Order of two Bloch levels at A in a hexagonal lattice with space group P6̄

A particle in the infinite continuum has H = −∇² + V, with

V = 0.05 C₁ + 0.05 C₂ + 0.05 C₃ + 0.05 C₄
C₁ = cos z
C₂ = sin x − sin y − sin(x − y)
C₃ = [cos x + cos y + cos(x − y)] cos z
C₄ = sin(2x − y) − sin(x − 2y) − sin(x + y)

The coordinates are the phases bᵢ·r of the cell's reciprocal basis, so ∇² = ∂x² + ∂x∂y + ∂y² + 0.25∂z², with energies in units of ħ²b₁²/2m. Reciprocal vectors G = (h, j, l) have integer entries, and |G|² = h² + hj + j² + 0.25l².

At Bloch vector k = (0, 0, 1/2), sector A is even under (x, y, z) → (−x + y, −x, −z). Sector B is odd under (−x + y, −x, −z). Bound their lowest levels, E_A and E_B, and Δ = E_B − E_A.

Bounds are rounded outwards (lower ones down, upper ones up). Percentages, and bounds on Δ for this V, come from the printed numbers.

Term by term V ≥ −(0.05×1 + 0.05×3 + 0.05×3 + 0.05×3) = −0.5, and subdividing the cell proves V ≥ v = −0.205.

Sector A has symmetrized waves of kinetic energy 0.0625, 0.5625, 1.0625, …, of which 13 are needed.

function | kinetic energy t | mean square
f₁ = cos(z/2) | 0.0625 | 1/2
f₂ = cos(3z/2) | 0.5625 | 1/2
f₃ = [cos x + cos y + cos(x − y)] cos(z/2) | 1.0625 | 3/4
f₄ = [sin x − sin y − sin(x − y)] cos(z/2) | 1.0625 | 3/4
f₅ = [cos x + cos y + cos(x − y)] cos(3z/2) | 1.5625 | 3/4
f₆ = [sin x − sin y − sin(x − y)] cos(3z/2) | 1.5625 | 3/4
f₇ = [cos(2x − y) + cos(x − 2y) + cos(x + y)] cos(z/2) | 3.0625 | 3/4
f₈ = [sin(2x − y) − sin(x − 2y) − sin(x + y)] cos(z/2) | 3.0625 | 3/4
f₉ = [cos 2x + cos 2y + cos(2x − 2y)] cos(z/2) | 4.0625 | 3/4
f₁₀ = [sin 2x − sin 2y − sin(2x − 2y)] cos(z/2) | 4.0625 | 3/4
f₁₁ = [sin 2x − sin 2y − sin(2x − 2y)] cos(3z/2) | 4.5625 | 3/4
f₁₂ = [cos(3x − y) + cos(2x − 3y) + cos(x + 2y)] cos(z/2) | 7.0625 | 3/4
f₁₃ = [cos(3x − 2y) + cos(2x + y) + cos(x − 3y)] cos(z/2) | 7.0625 | 3/4

C₁f₁ = (1/2) f₁ + (1/2) f₂
C₂f₁ = f₄
C₃f₁ = (1/2) f₃ + (1/2) f₅
C₄f₁ = f₈
Vf₁ = 0.025 f₁ + 0.025 f₂ + 0.025 f₃ + 0.05 f₄ + 0.025 f₅ + 0.05 f₈
C₁f₄ = (1/2) f₄ + (1/2) f₆
C₂f₄ = (3/2) f₁ − f₃ + f₇ − (1/2) f₉
C₃f₄ = −(1/2) f₄ − (1/2) f₆ + (1/4) f₁₀ + (1/4) f₁₁
C₄f₄ = −(1/2) f₁₂ + (1/2) f₁₃
Vf₄ = 0.075 f₁ − 0.05 f₃ + 0.05 f₇ − 0.025 f₉ + 0.0125 f₁₀ + 0.0125 f₁₁ − 0.025 f₁₂ + 0.025 f₁₃

So f₁ has energy θ = 0.0625 + 0.025 = 0.0875, and squared couplings (after normalization) w₂ = 0.025² = 0.000625, w₃ = 0.025²×(3/2) = 0.0009375, w₄ = 0.05²×(3/2) = 0.00375, w₅ = 0.025²×(3/2) = 0.0009375 and w₈ = 0.05²×(3/2) = 0.00375. Orthogonal to f₁ and f₄, H ≥ t + v ≥ 0.5625 − 0.205 = 0.3575. So E = 0.0779 is a lower bound if the Schur complement of H − E on f₁ and f₄ is nonnegative. Each other function lowers that by at most the product of its couplings over t + v − E, which leaves 1/2 × [[a, b], [b, c]], with
a = 0.0096 − 0.000625/0.2796 − 0.0009375/0.7796 − 0.0009375/1.2796 − 0.00375/2.7796 ≥ 0.00408
c = 1.4769 − 0.00375/0.7796 − 0.00375/2.7796 − (3/2560)/3.7796 − (3/12800)/4.2796 − 0.001875/6.7796 ≥ 1.47009
|b| = |0.075 + 0.001875/0.7796| ≤ 0.07741
As a > 0 and ac ≥ b², E_A ≥ 0.0779. From above, f₁ + u f₄ has energy (0.0875 + 0.15 u + 1.59375 u²)/(1 + 1.5 u²), and u = −0.051 gives E_A ≤ 0.0837.

Sector B starts at t = 0.0625, 0.5625, 1.0625, …, of which 13 are needed.

function | t | mean square
g₁ = sin(z/2) | 0.0625 | 1/2
g₂ = sin(3z/2) | 0.5625 | 1/2
g₃ = [sin x − sin y − sin(x − y)] sin(z/2) | 1.0625 | 3/4
g₄ = [cos x + cos y + cos(x − y)] sin(z/2) | 1.0625 | 3/4
g₅ = [sin x − sin y − sin(x − y)] sin(3z/2) | 1.5625 | 3/4
g₆ = [cos x + cos y + cos(x − y)] sin(3z/2) | 1.5625 | 3/4
g₇ = [sin(2x − y) − sin(x − 2y) − sin(x + y)] sin(z/2) | 3.0625 | 3/4
g₈ = [cos(2x − y) + cos(x − 2y) + cos(x + y)] sin(z/2) | 3.0625 | 3/4
g₉ = [sin 2x − sin 2y − sin(2x − 2y)] sin(z/2) | 4.0625 | 3/4
g₁₀ = [cos 2x + cos 2y + cos(2x − 2y)] sin(z/2) | 4.0625 | 3/4
g₁₁ = [sin 2x − sin 2y − sin(2x − 2y)] sin(3z/2) | 4.5625 | 3/4
g₁₂ = [cos(3x − y) + cos(2x − 3y) + cos(x + 2y)] sin(z/2) | 7.0625 | 3/4
g₁₃ = [cos(3x − 2y) + cos(2x + y) + cos(x − 3y)] sin(z/2) | 7.0625 | 3/4

C₁g₁ = −(1/2) g₁ + (1/2) g₂
C₂g₁ = g₃
C₃g₁ = −(1/2) g₄ + (1/2) g₆
C₄g₁ = g₇
Vg₁ = −0.025 g₁ + 0.025 g₂ + 0.05 g₃ − 0.025 g₄ + 0.025 g₆ + 0.05 g₇
C₁g₃ = −(1/2) g₃ + (1/2) g₅
C₂g₃ = (3/2) g₁ − g₄ + g₈ − (1/2) g₁₀
C₃g₃ = (1/2) g₃ − (1/2) g₅ − (1/4) g₉ + (1/4) g₁₁
C₄g₃ = −(1/2) g₁₂ + (1/2) g₁₃
Vg₃ = 0.075 g₁ − 0.05 g₄ + 0.05 g₈ − 0.0125 g₉ − 0.025 g₁₀ + 0.0125 g₁₁ − 0.025 g₁₂ + 0.025 g₁₃

Here θ = 0.0625 − 0.025 = 0.0375, and w₂ = 0.025² = 0.000625, w₃ = 0.05²×(3/2) = 0.00375, w₄ = 0.025²×(3/2) = 0.0009375, w₆ = 0.025²×(3/2) = 0.0009375 and w₇ = 0.05²×(3/2) = 0.00375. Keeping g₁ and g₃, with E = 0.029 below 0.5625 − 0.205:
a = 0.0085 − 0.000625/0.3285 − 0.0009375/0.8285 − 0.0009375/1.3285 − 0.00375/2.8285 ≥ 0.00343
c = 1.55025 − 0.00375/0.8285 − 0.00375/2.8285 − (3/2560)/3.8285 − (3/12800)/4.3285 − 0.001875/6.8285 ≥ 1.54376
|b| = |0.075 − 0.001875/0.8285| ≤ 0.07274
As a > 0 and ac ≥ b², E_B ≥ 0.029. From above, g₁ + u g₃ has energy (0.0375 + 0.15 u + 1.59375 u²)/(1 + 1.5 u²), and u = −0.049 gives E_B ≤ 0.0339.

So far −0.0547 ≤ Δ ≤ −0.044, which already puts B lower. Now let P project on a sector's n functions of least kinetic energy, listed above or not. Ritz's upper bound ignores the rest. Schur's lower bound keeps the couplings to them, but lowers V to −0.205 among them. Aronszajn's lowers W = V + 0.205 ≥ 0 to WP(PWP)⁻¹PW, and also bounds the second level, which Temple's inequality needs.

sector | n | Ritz (upper) | Schur | Aronszajn | Temple | (upper − best lower)/splitting | time
A | 1 | 0.0875 | 0.0771 | 0.0776 | 0.0510 | 20% | 4 ms
A | 4 | 0.0814 | 0.0793 | 0.0793 | 0.0716 | 4.2% | 4 ms
A | 9 | 0.0808 | 0.0794 | 0.0794 | 0.0728 | 2.8% | 5 ms
A | 22 | 0.0795522 | 0.0795502 | 0.0795502 | 0.0795244 | 0.0040% | 5 ms
A | 52 | 0.07955031 | 0.07955028 | 0.07955028 | 0.07954975 | 6.0×10⁻⁵% | 9 ms
B | 1 | 0.0375 | 0.0279 | 0.0284 | 0.0067 | 18% | 4 ms
B | 4 | 0.0319 | 0.0297 | 0.0297 | 0.0226 | 4.4% | 4 ms
B | 9 | 0.0312 | 0.0298 | 0.0298 | 0.0239 | 2.8% | 4 ms
B | 22 | 0.0298941 | 0.0298923 | 0.0298923 | 0.0298705 | 0.0036% | 6 ms
B | 52 | 0.02989239 | 0.02989236 | 0.02989236 | 0.02989188 | 6.0×10⁻⁵% | 10 ms

Hence −0.04965795 ≤ Δ ≤ −0.04965789, and B is lower. Among all the levels at this k (uncertified), E_A is band 2 and E_B is band 1.

First-order perturbation theory gives Δ = −0.05. Second order gives 0.0875 − 0.000625/0.5 − 0.0046875/1 − 0.0009375/1.5 − 0.00375/3 ≈ 0.07969 for A, which is provably too high, by about 0.28% of |Δ|. For B it gives 0.0375 − 0.000625/0.5 − 0.0046875/1 − 0.0009375/1.5 − 0.00375/3 ≈ 0.02969, which is provably too low, by about 0.41% of |Δ|.

By Hellmann–Feynman, ⟨C⟩ is a level's slope in that term's amplitude. The means in the converged states are uncertified, and the last column is proved.

term | mean in f₁ | in state A | in g₁ | in state B | Δ without the term
C₁ | 1/2 | 0.45 | −1/2 | −0.55 | [0.000448, 0.000449]
C₂ | 0 | −0.16 | 0 | −0.14 | [−0.0503, −0.0502]
C₃ | 0 | −0.06 | 0 | −0.06 | [−0.0499, −0.0498]
C₄ | 0 | −0.05 | 0 | −0.05 | [−0.0497, −0.0496]

Removing C₁ reverses the order.